Two proposed lower bounds for three attracting masses, 3, 5 and 5

In the 3D continuum (ħ = 1), three particles with masses 3, 5 and 5 have
H = p₁²/6 + p₂²/10 + p₃²/10 − 1/r₁₂ − 2/r₁₃ − 5/r₂₃.
E is the bottom of the spectrum at zero total momentum, with no exchange symmetry imposed.
Test these claims.
(a) Pair 23 has at least −125/4, and particle 1, with reduced mass 30/13, is bound best when the pair is one point, so E ≥ −125/4 − (30/13)·3²/2.
(b) The local energy of exp(−15r₁₂/8 − 15r₁₃/4 − 25r₂₃/2) is −575/16 − (75/32)·cos θ₁ − (75/16)·cos θ₂ − (75/8)·cos θ₃, with θᵢ the angle at i. A triangle's cosines sum to at most 3/2, at 60°, so E ≥ −575/16 − (75/32 + 75/16 + 75/8)/2.

Final and intermediate bounds are rounded outwards (lower ones down, upper ones up) unless marked otherwise, with their coefficients rounded in the safe direction. Gaps come from the printed bounds.

1. A trial state. Any state's mean energy bounds E from above. Put r₁₂ = x + y, r₁₃ = x + z, r₂₃ = y + z, with volume r₁₂r₁₃r₂₃ dx dy dz. For the weight exp(−αx − βy − γz), let Π = αβγ. In units of 1/Π³, the overlap (the integral of 1) is 2(α + β + γ)(αβ + αγ + βγ) − 4Π, and the integral of 1/r₁₂ is 2α²β² + (α + β + γ)Π. By parts, ψ = e^(−F) has ⟨p²⟩ = ⟨∇²F⟩/2. Take ψ = exp(−r₁₂/2 − r₁₃/2 − 2r₂₃).
ψ² has (α, β, γ) = (2, 5, 5), Π = 50 and overlap 2·12·45 − 4·50 = 880. 1/r₁₂ gives 2·10² + 600 = 800, 1/r₁₃ gives 2·10² + 600 = 800 and 1/r₂₃ gives 2·25² + 600 = 1850.
Then p₁² gives (1/2)·800 + (1/2)·800 = 800, p₂² gives (1/2)·800 + 2·1850 = 4100 and p₃² gives (1/2)·800 + 2·1850 = 4100. The kinetic energy is (1/6)·800 + 0.1·4100 + 0.1·4100 = 2860/3 and the net attraction is 800 + 2·800 + 5·1850 = 11650.
Multiplying the exponents by λ gives ⟨H⟩ ≤ 1.0834λ² − 13.238λ. At λ ≈ 6.109, E ≤ −13.238²/(4·1.0834) ≤ −40.43.

2. A bound that holds. Each of these momenta is conjugate to its pair's separation, and is squared using p₁ + p₂ + p₃ = 0:
k₁₂ = 0.9p₁ − p₂/10, k₁₂² = 0.9p₁² + p₂²/10 − 0.09p₃²
k₁₃ = 0.9p₁ − p₃/10, k₁₃² = 0.9p₁² − 0.09p₂² + p₃²/10
k₂₃ = 0.54p₂ − 0.46p₃, k₂₃² = −0.2484p₁² + 0.54p₂² + 0.46p₃²
The kinetic energy is at least 0.0784k₁₂² + 0.161k₁₃² + 0.197k₂₃², term by term:
p₁²: 0.9·0.0784 + 0.9·0.161 − 0.2484·0.197 ≤ 1/6
p₂²: 0.1·0.0784 − 0.09·0.161 + 0.54·0.197 ≤ 0.1
p₃²: −0.09·0.0784 + 0.1·0.161 + 0.46·0.197 ≤ 0.1
As ak² − g/r ≥ −g²/(4a), E ≥ −(1/0.0784 + 4/0.161 + 25/0.197)/4 ≥ −41.13.

3. The claims.
(a) comes to −41.64 (rounded down), and is sound. In Jacobi coordinates the kinetic energy has no cross term, and at fixed r₂₃ the outer part can be shared as 1 : 2 between two atoms.
(b) comes to −44.14 (rounded up). That's true, as E ≥ −41.13, but the argument fails. With unequal weights the equilateral triangle isn't the worst: the cosine terms reach 75/8 + 75/16 − 75/32 ≈ 11.72, not 8.203.

Result: −41.13 ≤ E ≤ −40.43. Relative to the trial state's total binding, 40.43, the gaps are 1.7% (shared kinetic energy) and 3.0% (claim (a)).